Bounds on the strength of the ²A₁ → ²B₁ line of CAs

CAs has a bond of 1.67 Å, with z pointing from C to As. Ĥ is the Coulomb Hamiltonian of 9 electrons (30 more are frozen) in 8 orbitals: 8σ² 9σ² 4π⁴ 10σ¹ of Hartree–Fock (ROHF) in cc-pVTZ, and the 3 virtual combinations closest to the STO-3G space. Its rounded integrals define a finite-basis problem, not the continuum one. Energies are in mEh, with totals counted from E(ROHF) = −2271.959 Eh. The spin-averaged Fock levels are 8σ −929 (51% on C), 9σ −560 (79% on As), 4π −371 (53% on As), 10σ −241 (87% on C), 5π 145 (53% on C) and 11σ 526 (60% on As). Percentages are uncertified weights of orbitals on atoms and, below, of vectors in excitations i → a of the ROHF determinant (only the largest are listed). The active orbitals are then relaxed to minimize the mean energy of the two states below (CASSCF), and keep their names.

ψ₀ is the lowest of 616 ²A₁ states and ψ₁ the lowest of 588 ²B₁ states (in C₂v), ω above it. In the full point group, either may be one component of a degenerate level. Bound T = |⟨ψ₁|Σx|ψ₀⟩|, with the sum over electrons, in bohr, and this component's oscillator strength f = ⅔ωT² (ω in Eh), given sharp floors under the next level of each symmetry. The trial pairs φ₀, φ₁ start from the determinant with ROHF's occupations and its best combination of single excitations (rank 0/1), and are improved by the Ritz method in their Krylov spaces. Bounds are rounded outwards. Widths are taken from the printed bounds; other table entries, intermediate steps and diagnostics use unrounded values.

As an exception, the bounds on f come from the printed ones on T and ω. The sines s₀ and s₁ and the margin e are rounded up, and the percentage after “at least” down.

ψ₁ is 87% 4π → 10σ. The second levels, rounded down and proved by untimed Cholesky factorizations, are β = 29 for ²A₁ (46% 4π → 5π) and 93 for ²B₁ (63% 10σ → 5π). Filling the highest eigenvalues of x in these orbitals, 1.26, 0.88, 0, 0 and 0, with 9 electrons gives ‖Σx‖ ≤ 4.3.

A trial state with mean energy E and spread σ is within an angle tan θ ≤ σ/(β − E) of its target; call the resulting sines s₀ and s₁. Let t = |⟨φ₁|Σx|φ₀⟩|, and let Δ_j = √(‖Σx φ_j‖² − t²) be the size of whatever else the operator makes of φ_j. Splitting each ψ along and across its φ, Cauchy–Schwarz puts T within e = s₁Δ₀ + s₀Δ₁ + s₀s₁‖Σx‖ of t cos θ₀ cos θ₁.

At Krylov 12, tan θ₀ ≤ 4.710/(29 + 125.670) and tan θ₁ ≤ 2.116/(93 + 81.504), so s₀ = 0.0305 and s₁ = 0.0122. There t = 0.2669, Δ₀ = 1.37 (76% 9σ → 5π and 5.7% 4π → 11σ) and Δ₁ = 1.60 (50% 9σ 4π → 10σ 5π and 28% 8σ → 10σ). So e = 0.0122×1.37 + 0.0305×1.60 + 0.0305×0.0122×4.3 ≈ 0.067, and T lies between 0.9995×0.2669 − e and 0.2669 + e, in [0.19, 0.34]. Temple's corrections σ²/(β − E) are 0.143 and 0.0256, which put ω in [44.14, 44.31] about E₁ − E₀ = 44.166.
trial pair | dimensions | ms | t | Δ₀ | Δ₁ | s₀ | s₁ | T | ω | f
rank 0/1 | 1/8 | 0.4 | 0.2471 | 1.46 | 1.78 | 0.999 | 0.980 | [0, 7.7] | [−1672, 6368] | ≤ 260
Krylov 2 | 2/2 | 2 | 0.2618 | 1.40 | 1.67 | 0.836 | 0.704 | [0, 5.2] | [−120, 317] | ≤ 5.8
Krylov 4 | 4/4 | 3 | 0.2716 | 1.37 | 1.60 | 0.434 | 0.267 | [0, 1.9] | [26, 74] | [0, 0.18]
Krylov 6 | 6/6 | 5 | 0.2735 | 1.37 | 1.59 | 0.260 | 0.123 | [0, 1.00] | [40, 54] | [0, 0.036]
Krylov 8 | 8/8 | 6 | 0.2703 | 1.37 | 1.60 | 0.125 | 0.0474 | [0, 0.56] | [43.5, 46.4] | [0, 0.0098]
Krylov 12 | 12/12 | 8 | 0.2669 | 1.37 | 1.60 | 0.0305 | 0.0122 | [0.19, 0.34] | [44.14, 44.31] | [0.0010, 0.0035]
Krylov 16 | 16/16 | 10 | 0.2652 | 1.37 | 1.60 | 0.00613 | 0.00169 | [0.253, 0.278] | [44.179, 44.187] | [0.00188, 0.00228]
Krylov 24 | 24/24 | 14 | 0.2647 | 1.37 | 1.60 | 7.61×10⁻⁵ | 4.52×10⁻⁵ | [0.26449, 0.26487] | [44.181, 44.182] | [0.002060, 0.002067]

At Krylov 24, 66% of e comes from the lower state's angle alone; the upper state is 175 below its β, and the lower one 155. T's interval, of first order in the errors, is 0.14% of its middle wide, while ω's, of second order, is 0.0023%. This space has no diffuse or outer correlating orbitals, so the real line can lie far from the model's. The starting pair gives f = 0.000665, at least 67% too low.